Rabi model with a Stark term: lowest level of a sector

A doublet (σz = ±1, σ₊ = σ₋† = |↑⟩⟨↓|) couples to an untruncated oscillator a. In units of a's quantum,
H = a†a + 0.5σz − 0.5σz a†a + 0.6(a + a†)(σ₊ + σ₋).
Enclose the lowest energy E among the states that H connects to |0,↓⟩ (no quanta).

Bounds are rounded outwards (lower ones down, upper ones up). Gaps, misses and percentage errors come from the printed numbers.

aσ₊ annihilates |0,↓⟩, and a†σ₊ and a†σ₋ alternately generate |0,↓⟩, |1,↑⟩, |2,↓⟩, |3,↑⟩, |4,↓⟩, …. In this chain d(n) = ⟨n|H|n⟩ and β(n) = ⟨n−1|H|n⟩², counting sites from 0.
|2j,↓⟩: d(2j) = 2j − 0.5 + 0.5(2j) = 3j − 0.5, β(2j) = 0.36(2j).
|2j+1,↑⟩: d(2j+1) = (2j+1) + 0.5 − 0.5(2j+1) = j + 1, β(2j+1) = 0.36(2j+1).
Thus d = −0.5, 1, 2.5, 2, 5.5, 3, 8.5, 4, … and β = 0, 0.36, 0.72, 1.08, 1.44, 1.8, 2.16, 2.52, ….

For any weight q > 0, a link can lower the energy by at most qψ(n)² + (β/q)ψ(n−1)², by a completed square. So H ≥ diag R, with R(n) = d(n) − q(n) − β(n+1)/q(n+1) and q(0) = 0. The weights q(2j) = 0.5(2j) and q(2j+1) = 0.5(2j+1) give
R(2j) = 3j − 0.5 − 0.5(2j) − 0.72 = 2j − 1.22,
R(2j+1) = j + 1 − 0.5(2j+1) − 0.72 = −0.22.
So R = −1.22, −0.22, 0.78, −0.22, 2.78, … and E ≥ R(0) = −1.22.

Now keep sites 0 to 4 exact. For the tail, q(2j) = 1.25(2j) and q(2j+1) = 0.4(2j+1) give
R(2j) = 3j − 0.5 − 1.25(2j) − 0.9 = 0.5j − 1.4,
R(2j+1) = j + 1 − 0.4(2j+1) − 0.288 = 0.2j + 0.312.
Beyond site 4, R(n) ≥ R(6) = 0.1 ≥ x = −0.7425, so there the pivots of H − x, eliminated inwards by p(n) = d(n) − x − β(n+1)/p(n+1), are at least q(n). From q(5) = 2, rounding down:
p(4): 6.2425 − 1.8/2 → 5.3425
p(3): 2.7425 − 1.44/5.3425 → 2.4729
p(2): 3.2425 − 1.08/2.4729 → 2.8057
p(1): 1.7425 − 0.72/2.8057 → 1.4858
p(0): 0.2425 − 0.36/1.4858 → 0.0002
All are positive, so E ≥ −0.7425. The state ψ = (100, −40, 12, −5, 1) has Σψ² = 11770 and Σdψ² = −5000 + 1600 + 360 + 50 + 5.5 = −2984.5, and the links subtract 2(4000√0.36 + 480√0.72 + 60√1.08 + 5√1.44) ≥ 5751.2, so ⟨H⟩ ≤ (−2984.5 − 5751.2)/11770 ≤ −0.7422.

The coupling lowers the level by S = d(0) − E ≈ 0.242. Each row is a separate certificate, whose pivots keep more digits than the worked ones.
last site kept | lower (pivots) | upper (chain cut there) | gap/S | time
1 | −0.90 (tail) | −0.71 | 0.79 | 2 ms
2 | −0.750 | −0.737 | 0.054 | 2 ms
3 | −0.74236 | −0.74177 | 0.0024 | 2 ms
4 | −0.742314 | −0.742228 | 3.6e-4 | 2 ms
6 | −0.74227341 | −0.74227305 | 1.5e-6 | 2 ms
7 | −0.742273267 | −0.742273252 | 6.2e-8 | 3 ms
(tail): set by the least R further out.

The bound −1.22 misses by 197% of S, of which 35% is ⟨R⟩ − R(0) and 65% the dropped squares. Uncertified, ⟨a†a⟩ ≈ 0.170 and ⟨σz⟩ ≈ −0.719.

Second-order perturbation theory about site 0 gives −0.5 − 0.36/1.5 ≈ −0.7400, which is too high by 0.94% of S. Fourth order adds (0.36/1.5²)(0.36/1.5 − 0.72/3) ≈ 0, and the sum, −0.7400, is too high by 0.94% of S. Without the odd links (rotating-wave approximation) the lowest level is the unpaired |0,↓⟩, at −0.5, which is too high by 100% of S.

With the couplings scaled by λ, new round weights, and the miss and S taken from each row's upper bound:
λ | bound from the least R | E | its miss/S
0.25 | −0.5450 | [−0.5151, −0.5150] | 200%
0.5 | −0.6800 | [−0.5601, −0.5600] | 200%
1.5 | −2.120 | [−1.065, −1.064] | 187%
2 | −3.38 | [−1.59, −1.58] | 167%
3 | −6.98 | [−3.39, −3.38] | 125%